Weighted cluster bounds for the mass-imbalanced Hubbard model on the stub chain at n = 2/9

Spin-½ electrons move on an infinite one-dimensional lattice with sites A, B and C in each cell. Each cell's bonds, with the far end's cell offset in brackets, are of two types:
  α (backbone): A–B, B–A(1), with t↑ = 1, t↓ = 0.4
  β (stubs): A–C, with t↑ = 0.7, t↓ = 0.28
Coordination numbers are 3 for A, 2 for B, and 1 for C.

  H = Σ_bonds [−t↑ T↑_ij − t↓ T↓_ij] + Σ_sites U d_i,

with T↑_ij = c†_i↑ c_j↑ + h.c., T↓_ij = c†_i↓ c_j↓ + h.c., n_i = n_i↑ + n_i↓ and d_i = n_i↑ n_i↓. Here U = 8. There are n = 2/9 electrons per site, or 2/3 per cell, with any magnetization, and e is the ground-state energy per site. How well do clusters of 2 to 8 sites bound e from below?

Bounds are rounded outwards (lower ones down, upper ones up), and levels are rounded down unless marked “about”. Unless stated otherwise, gaps and percentages come from the printed numbers.

Single bonds. Sharing each site's terms equally among its bonds writes H − μ Σ n_i, with μ = −2.4, as a sum of two-site operators h.
  α, 2 per cell (1 = A, 2 = B): h = −T↑_12 − 0.4 T↓_12 + (8/3) d_1 + 4 d_2 + 0.8 n_1 + 1.2 n_2. With N = 0 to 4 electrons the lowest levels are 0, 1 − 0.2√26 ≥ −0.0199, 1.4457, 19/3 − (1/15)√394 ≥ 5.0100 and 32/3.
  β, 1 per cell (1 = A, 2 = C): h = −0.7 T↑_12 − 0.28 T↓_12 + (8/3) d_1 + 8 d_2 + 0.8 n_1 + 2.4 n_2. The levels are 0, 1.6 − 0.1√113 ≥ 0.5369, 2.7868, 6.5966 and 256/15.
A cell has ⟨Σ n_i⟩ = 2/3, so e ≥ [2 × (−0.0199) + 0 − 2.4 × 2/3]/3 = −0.5466.

Upper bounds come from trial states. Uncorrelated sites, filled at random so as to minimize just the on-site terms, have energy 0. A Hartree–Fock state (local spins up to 0.17, a net spin of 0.11 per site) gives e ≤ −0.4000. A matrix-product state of bond dimension 16 gives e ≤ −0.4000, with Sᶻ = 1/3 per cell. A gap is the distance from a lower bound to −0.4000, relative to the energy 0.4000 gained over the uncorrelated sites.

Anderson's clusters. Averaging a ground state over the lattice's symmetries keeps its energy and gives equivalent terms equal means. So if a cluster operator h has the same total coefficient, for each type of term, as one cell of H − μ Σ n_i, then 3e − (2/3)μ = ⟨h⟩, which is at least the lowest level λ of h over all sectors of particle number and Sᶻ. Each bound has its own best μ, and a cluster's means refer to a mixture of the lowest states of h with the right density. The table gives the lower bound on e when each total is shared equally, and when the shares are optimized. Sites are named by position, so B1 is site B of cell 1.
row | sites | shape | bonds | largest sector | equal weights | optimized | gap | seconds
(a) | A0 B0 C0 | path | 1α 1β | 9 | −0.4709 | −0.4709 | 18% | <0.1
(b) | B0 A1 B1 C1 | star | 2α 1β | 36 | −0.4709 | −0.4709 | 18% | <0.1
(c) | A0 B0 A1 B1 C1 | tree | 3α 1β | 100 | −0.4527 | −0.4281 | 7.0% | 0.2
(d) | A0 B0 A1 B1 C1 A2 | tree | 4α 1β | 400 | −0.4347 | −0.4183 | 4.6% | 0.5
(e) | A0 B0 A1 B1 C1 A2 B2 | tree | 5α 1β | 1225 | −0.4428 | −0.4181 | 4.5% | 3
(f) | B0 A1 B1 C1 A2 B2 C2 | tree | 4α 2β | 1225 | −0.4265 | −0.4163 | 4.1% | 2
(g) | B0 A1 B1 A2 B2 C2 A3 B3 | tree | 6α 1β | 4900 | −0.4311 | −0.4151 | 3.8% | 16
With equal weights (e) and (g) each lose to some smaller cluster. Optimized, (d) with 6 sites beats every equal-weight row.

Number the sites as listed, from 1. Row (c) has bonds α 12 23 34, β 35. Its optimized weights, at μ = −1.17, round to
  h = −0.26 T↓_12 − 0.27 T↓_23 − 0.27 T↓_34 − 0.28 T↓_35 − 0.62 T↑_12 − 0.86 T↑_23 − 0.52 T↑_34 − 0.7 T↑_35 + 4 d_1 + 4 d_3 + 4 d_2 + 4 d_4 + 8 d_5 + 0.21 n_1 + 0.96 n_3 + 0.97 n_2 + 0.2 n_4 + 1.17 n_5.
With 0, 1, 2, … electrons the lowest levels are about 0.00, −0.505, −0.502, 0.02, 1.19, 2.91, 6.88, 11.01, 15.78, 21.73, 31.02. The proved minimum gives e ≥ [−0.5051 − 1.17 × 2/3]/3 ≥ −0.4284. A separate certificate, not shown, has less rounded coefficients, and its own minimum over all particle numbers gives −0.4281.

Row (d) has bonds α 12 23 34 46, β 35. Its optimized weights, at μ = −1.35, round to
  h = −0.4(T↓_12 + T↓_46)/2 − 0.4(T↓_23 + T↓_34)/2 − 0.28 T↓_35 − 0.71(T↑_12 + T↑_46)/2 − 1.29(T↑_23 + T↑_34)/2 − 0.7 T↑_35 + 5.33(d_1 + d_6)/2 + 2.67 d_3 + 8(d_2 + d_4)/2 + 8 d_5 + 0.38(n_1 + n_6)/2 + 0.97 n_3 + 1.35(n_2 + n_4)/2 + 1.35 n_5.
The levels are about 0.00, −0.356, −0.354, −0.11, 0.68, 1.73, 3.39, 6.27, 9.20, 12.70, 17.44, 22.66, 32.10. The proved minimum gives e ≥ [−0.3564 − 1.35 × 2/3]/3 = −0.4188. A separate certificate with less rounded coefficients gives −0.4183.

Row (f) has bonds α 12 23 35 56, β 24 57. In its certificate, at μ = −1.33, h is the sum over rows of the coefficient times the average of the operators.
operators | equal share | mean at equal shares (uncertified) | optimized coefficient, rounded
T↑_ij on α bonds, total −2:
  T↑_12, T↑_56 | 1/2 | 0.54 | −0.6
  T↑_23, T↑_35 | 1/2 | 0.55 | −1.4
T↓_ij on α bonds, total −0.8:
  T↓_12, T↓_56 | 1/2 | 0.00 | −0.4
  T↓_23, T↓_35 | 1/2 | 0.00 | −0.4
d_i on B, total 8:
  d_1, d_6 | 2/3 | 0.00 | 5.33
  d_3 | 1/3 | 0.00 | 2.67
n_i on B, total 1.33:
  n_1, n_6 | 2/3 | 0.23 | 0.37
  n_3 | 1/3 | 0.34 | 0.96
The terms that leave no choice add −0.7(T↑_24 + T↑_57)/2 − 0.28(T↓_24 + T↓_57)/2 + 8(d_2 + d_5)/2 + 8(d_4 + d_7)/2 + 1.33(n_2 + n_5)/2 + 1.33(n_4 + n_7)/2.
The levels are about 0.00, −0.361, −0.363, −0.11, 0.33, 1.03, 2.01, 3.45, 6.29, 9.17, 12.58, 16.97, 21.53, 26.57, 31.98. The proved minimum gives e ≥ [−0.3626 − 1.33 × 2/3]/3 ≥ −0.4165. A separate certificate with less rounded coefficients gives −0.4163. Equal weights let ⟨n_3⟩ exceed ⟨n_1⟩ by 0.11, and the optimum brings both to about 0.28.

Reweighting (f) gains 0.0102, or 38% of its gap at equal weights. By the unrounded bounds of separate runs, reweighting only n_i gives 25% of that gain, only T↑_ij gives under 1%, only d_i gives under 1% and only T↓_ij gives under 1%. Reweighting all but n_i gives under 1%, all but T↑_ij gives 25%, all but d_i gives over 99% and all but T↓_ij gives over 99%.

The gap 0.0163 of (f) splits among the terms of H by the difference of their uncertified means:
term | coefficient per site | mean in the bound | in the best trial state | part of the gap
T↑_ij on α bonds | −2/3 | 0.53480 | 0.50702 | 0.01852
T↑_ij on β bonds | −7/30 | 0.25574 | 0.26607 | −0.00241
Five smaller terms, not listed, make up next to nothing. These approximate parts add up to 0.01611.

Result: −0.4151 ≤ e ≤ −0.4000, a gap of 3.8%. The lower bound comes from row (g), by a separate certificate that is not shown.